Nine spin-polarized electrons on Haldane's sphere at 2l = 15 with V₃ repulsion

N = 9 spin-polarized electrons share the 16 orbitals of one Landau level on a sphere, a finite shell with l = 15/2. That is one flux quantum below the value 2l = (5/3) N + 1 of Jain's ν = 3/5 state. With n_m the number of pairs of angular momentum 2l − m (m odd), and Haldane's pseudopotentials V_m as coefficients,
H = n₃.
Bound the ground-state energy E.

Bounds are rounded outwards (lower ones down, upper ones up), and the certificate's constant down. Gaps come from the printed numbers.

The 8 numbers n_m ≥ 0 sum to 36. Spread evenly over the pair states they give 7.500, the mean energy of all 11,440 states. The occupations 0001111111110000 of the L_z orbitals give E ≤ 5.899. An unrestricted determinant (0.1 s) gives E ≤ 5.683. The best vector in 468 occupation states (40 ms) gives E ≤ 4.881. Gaps to the best upper bound are given as shares of the 2.619 gained below that mean.

Minimizing ⟨H⟩ over mean n_m, under conditions that every state obeys, bounds E from below. The rank-k density multipole has the square G_k = 9 + 2 Σ R_k(m) n_m ≥ 0, where the 6j symbol in R_k(m) = 16(−1)^m{15/2 15/2 15−m; 15/2 15/2 k} makes it a polynomial in x = (15 − m)(16 − m)/127.5 − 1: R₁ = x, R₂ = (255 x² + 2 x − 85)/168. The seven holes form h_m = n_m − (1/8) w_m ≥ 0 pairs in a channel of w_m states, so n₁ ≥ 29/8, n₃ ≥ 25/8, n₅ ≥ 21/8 and so on.
The G_k with k ≤ 5 leave the bound at the trivial 0.
With G₁, …, G₆ alone, the minimum 0.477 has n₁ ≈ 8.60, n₃ ≈ 0.4778, n₅ ≈ 12.86, n₇ ≈ 4.38, n₉ ≈ 9.63 and n₁₅ ≈ 0.0412, where R₆ ≈ −0.309, 0.130, −0.288, 0.317, 0.038, 1.000 and G₁ = G₂ = G₄ = G₅ = G₆ = 0. Dually, with rounded multipliers, every V_m ≥ 0.3603 + 0.7003 R₁ + 0.0221 R₂ + 0.4107 R₄ + 0.8684 R₅ + 0.7755 R₆, and Σ R_k n_m ≥ −4.5, so E ≥ 36·0.3603 − 4.5·2.7770 ≥ 0.474.
With G₁, …, G₁₀ alone, the minimum 0.813 has n₁ ≈ 8.74, n₃ ≈ 0.8138, n₅ ≈ 11.89, n₇ ≈ 5.30, n₉ ≈ 8.18 and n₁₁ ≈ 1.08, where R₁₀ ≈ −0.008, −0.157, −0.330, 0.304, −0.288, 0.338 and G₁ = G₄ = G₅ = G₆ = G₁₀ = 0. Dually, again with rounded multipliers, every V_m ≥ 0.3805 + 0.6562 R₁ + 0.4182 R₄ + 1.0156 R₅ + 0.5091 R₆ + 0.2646 R₁₀, so E ≥ 36·0.3805 − 4.5·2.8637 ≥ 0.811.
Each row gives the bound, and the multipole that its minimum violates most, both from unrounded n_m.
conditions | E ≥ | gap | worst multipole | time
G_k, k ≤ 5 | 0.000 | 186% | G₆ = −13 | <1 ms
G_k, k ≤ 6 | 0.477 | 168% | G₁₀ = −2.6 | 1 ms
G_k, k ≤ 8 | 0.477 | 168% | G₁₀ = −2.6 | 2 ms
G_k, k ≤ 10 | 0.813 | 155% | G₁₃ = −0.46 | 2 ms
G_k, k ≤ 12 | 0.813 | 155% | G₁₃ = −0.46 | 2 ms
G_k, k ≤ 15 | 0.939 | 151% | all ≥ 0 | 3 ms
all G_k, holes | 3.125 | 67% | all ≥ 0 | 4 ms

A rounded certificate for the full linear program subtracts
h₃
from H, leaving the constant 3.12500 and pair energies ≥ 0.00000. So E ≥ 0 + 3.12500 ≥ 3.125. The best trial state's excess of 1.756 over that sits, by unrounded values, in h₃ (100%).

For cubic O, O†O + OO† has no three-body part, so it constrains the n_m too. Its positivity for O = a†a†a† (T1: 18 blocks up to 3×3, 40 ms) gives 3.630 (gap 48%). Adding O = a†a†a (T2: 22 blocks up to 8×8, 0.1 s) gives 4.142 (gap 28%). In all, 4.142 ≤ E ≤ 4.881, with the lower bound from the run with T2, whose own certificate isn't printed.

The mean n_m at each optimum, and the structure factor from all the unrounded n_m (uncertified):
m | x | spread evenly | linear program | + T1, T2 | best trial
1 | 0.65 | 8.70 | 10.23 | 7.91 | 8.08
3 | 0.22 | 7.50 | 3.13 | 4.14 | 4.88
5 | −0.14 | 6.30 | 5.54 | 9.76 | 8.64
7 | −0.44 | 5.10 | 7.83 | 4.93 | 4.23
9 | −0.67 | 3.90 | 1.63 | 5.83 | 5.96
11 | −0.84 | 2.70 | 6.71 | 2.27 | 2.46
13 | −0.95 | 1.50 | 0.82 | 0.80 | 1.26
15 | −1.00 | 0.30 | 0.13 | 0.36 | 0.50
G_k/9 for k = 1, …, 12, linear program: 0, 1.12, 0.76, 0, 0.08, 0, 1.15, 0.25, 0.70, 1.34, 0, 0.39.
+ T1, T2: 0.02, 0.30, 1.13, 0.44, 0.26, 0.24, 0.60, 1.20, 0.59, 0.25, 0.34, 0.49.
Best trial: 0.01, 0.54, 0.84, 0.46, 0.35, 0.30, 0.49, 1.12, 0.54, 0.25, 0.44, 0.58.

With the same H and other fluxes:
2l | E ≥ | E ≤
13 | 6.000 | 6.449
14 | 4.947 | 5.749
15 | 4.142 | 4.881
16 | 3.406 | 4.212
The cusp E(14) + E(16) − 2E(15) lies between −1.409 and 1.677, which leaves its sign open.